A two-dimensional donor in a lens-shaped cavity and an electric field

Hard parabolas keep an electron to r + z < 3 and r − z < 8, with H = −½∇² − 1/r + 0.05z, in effective atomic units. Enclose E, the lowest level that is odd in y, in the continuum (y, z) plane.

Bounds are rounded outwards (lower ones down, upper ones up), as are the least and greatest ratios before they are added. Gaps come from the printed numbers.

The cavity runs from z = −4 to 1.5, so the free atom gives E ≥ −2/9 − 0.2.

With ξ = r + z, η = r − z and ψ = y f(ξ)g(η), r(H − ε)ψ/ψ = α(ξ) + β(η) − 1, where
  αf = −ξf″ − 1.5f′ + (0.0125ξ² − ½εξ)f,
  βg = −ηg″ − 1.5g′ + (−0.0125η² − ½εη)g.
For positive f and g that vanish at the wall, min α + min β ≥ 1 proves E ≥ ε, and max α + max β ≤ 1 proves E ≤ ε, since (H − ε)ψ/ψ then has one sign (Barta). Put ξ = 3t in f and η = 8t in g, with derivatives in t from now on. When a quotient's numerator and denominator are expanded in t^j(1 − t)^(n − j), it is a weighted mean of the ratios of their coefficients.

At ε = 0.01:
  αf = −(1/3)t f″ − 0.5f′ − (0.015t − 0.1125t²)f, and a finite α needs f″(1) = −(3/2)f′(1),
  f = (1 − t)(8 − 5t + t²) = 8 − 13t + 6t² − t³,
  α = (6.5 − 3.62t + 0.975t² − 0.5775t³ + 0.1125t⁴)/(8 − 5t + t²),
  with ratios 6.5/8 ≈ 0.8125, 22.38/27 ≈ 0.8289, 29.115/34 ≈ 0.8563, 16.5125/19 ≈ 0.8691, 3.39/4 ≈ 0.8475.
  βg = −0.125t g″ − 0.1875g′ − (0.04t + 0.8t²)g, and a finite β needs g″(1) = −(3/2)g′(1),
  g = (1 − t)(29 − t + 6t² − 8t³ − 5t⁴ + 3t⁵) = 29 − 30t + 7t² − 14t³ + 3t⁴ + 8t⁵ − 3t⁶,
  β = (5.625 + 0.09t − 3.535t² + 13.435t³ − 19.105t⁴ + 6.6t⁵ + 3.88t⁶ − 2.4t⁷)/(29 − t + 6t² − 8t³ − 5t⁴ + 3t⁵),
  with ratios 5.625/29 ≈ 0.1940, 39.465/202 ≈ 0.1954, 115.13/609 ≈ 0.1890, 193.985/1022 ≈ 0.1898, 197.96/1018 ≈ 0.1945, 114.02/594 ≈ 0.1920, 35.745/186 ≈ 0.1922, 4.59/24 ≈ 0.1913.
Since 0.812 + 0.189 > 1, E ≥ 0.01.

At ε = 0.04:
  αf = −(1/3)t f″ − 0.5f′ − (0.06t − 0.1125t²)f,
  f = (1 − t)(8 − 5t + t²) = 8 − 13t + 6t² − t³,
  α = (6.5 − 3.98t + 1.2t² − 0.6225t³ + 0.1125t⁴)/(8 − 5t + t²),
  with ratios 6.5/8 ≈ 0.8125, 22.02/27 ≈ 0.8156, 28.26/34 ≈ 0.8312, 15.8375/19 ≈ 0.8336, 3.21/4 ≈ 0.8025.
  βg = −0.125t g″ − 0.1875g′ − (0.16t + 0.8t²)g,
  g = (1 − t)(13 + 3t − t² + t³ − 7t⁴ + 3t⁵) = 13 − 10t − 4t² + 2t³ − 8t⁴ + 10t⁵ − 3t⁶,
  β = (1.875 + 2.295t − 9.13t² + 17.51t³ − 13.985t⁴ + 0.32t⁵ + 5.12t⁶ − 2.4t⁷)/(13 + 3t − t² + t³ − 7t⁴ + 3t⁵),
  with ratios 1.875/13 ≈ 0.1442, 15.42/94 ≈ 0.1640, 44.015/290 ≈ 0.1518, 71.91/496 ≈ 0.1450, 76.28/502 ≈ 0.1520, 45.925/296 ≈ 0.1552, 15.09/93 ≈ 0.1623, 1.605/12 ≈ 0.1338.
Since 0.834 + 0.165 < 1, E ≤ 0.04.

Polynomials fitted to flatten α and β do better, and are checked exactly. Numerical solutions guide the fits and each ε. The ranges are taken at ε ≈ E, and gaps are relative to the rise 0.246 above the free level. Degree 2 gave no enclosure.
degree | range of α | range of β | lower | upper | relative gap | seconds
3 | 0.023 | 0.16 | −0.07 | 0.05 | 0.49 | 0.1
4 | 0.0040 | 0.051 | 0.007 | 0.043 | 0.15 | 0.1
6 | 1.5e-5 | 6.7e-4 | 0.02321 | 0.02362 | 0.0017 | 0.1
8 | 6.5e-8 | 2.5e-5 | 0.023406 | 0.023422 | 6.5e-5 | 0.1
11 | 4.2e-12 | 3.1e-8 | 0.023413656 | 0.023413675 | 7.7e-8 | 0.2
α and β approach the separation constants 0.8254 and 0.1746 (uncertified).

Varying the coefficient of z:
coefficient of z | lower | upper
−0.05 | 0.13372 | 0.13373
0 | 0.08156 | 0.08157
0.05 | 0.02341 | 0.02342
0.1 | −0.04089 | −0.04088
E is concave in that coefficient, so at 0.05 the chords give −1.29 ≤ ⟨z⟩ ≤ −1.16.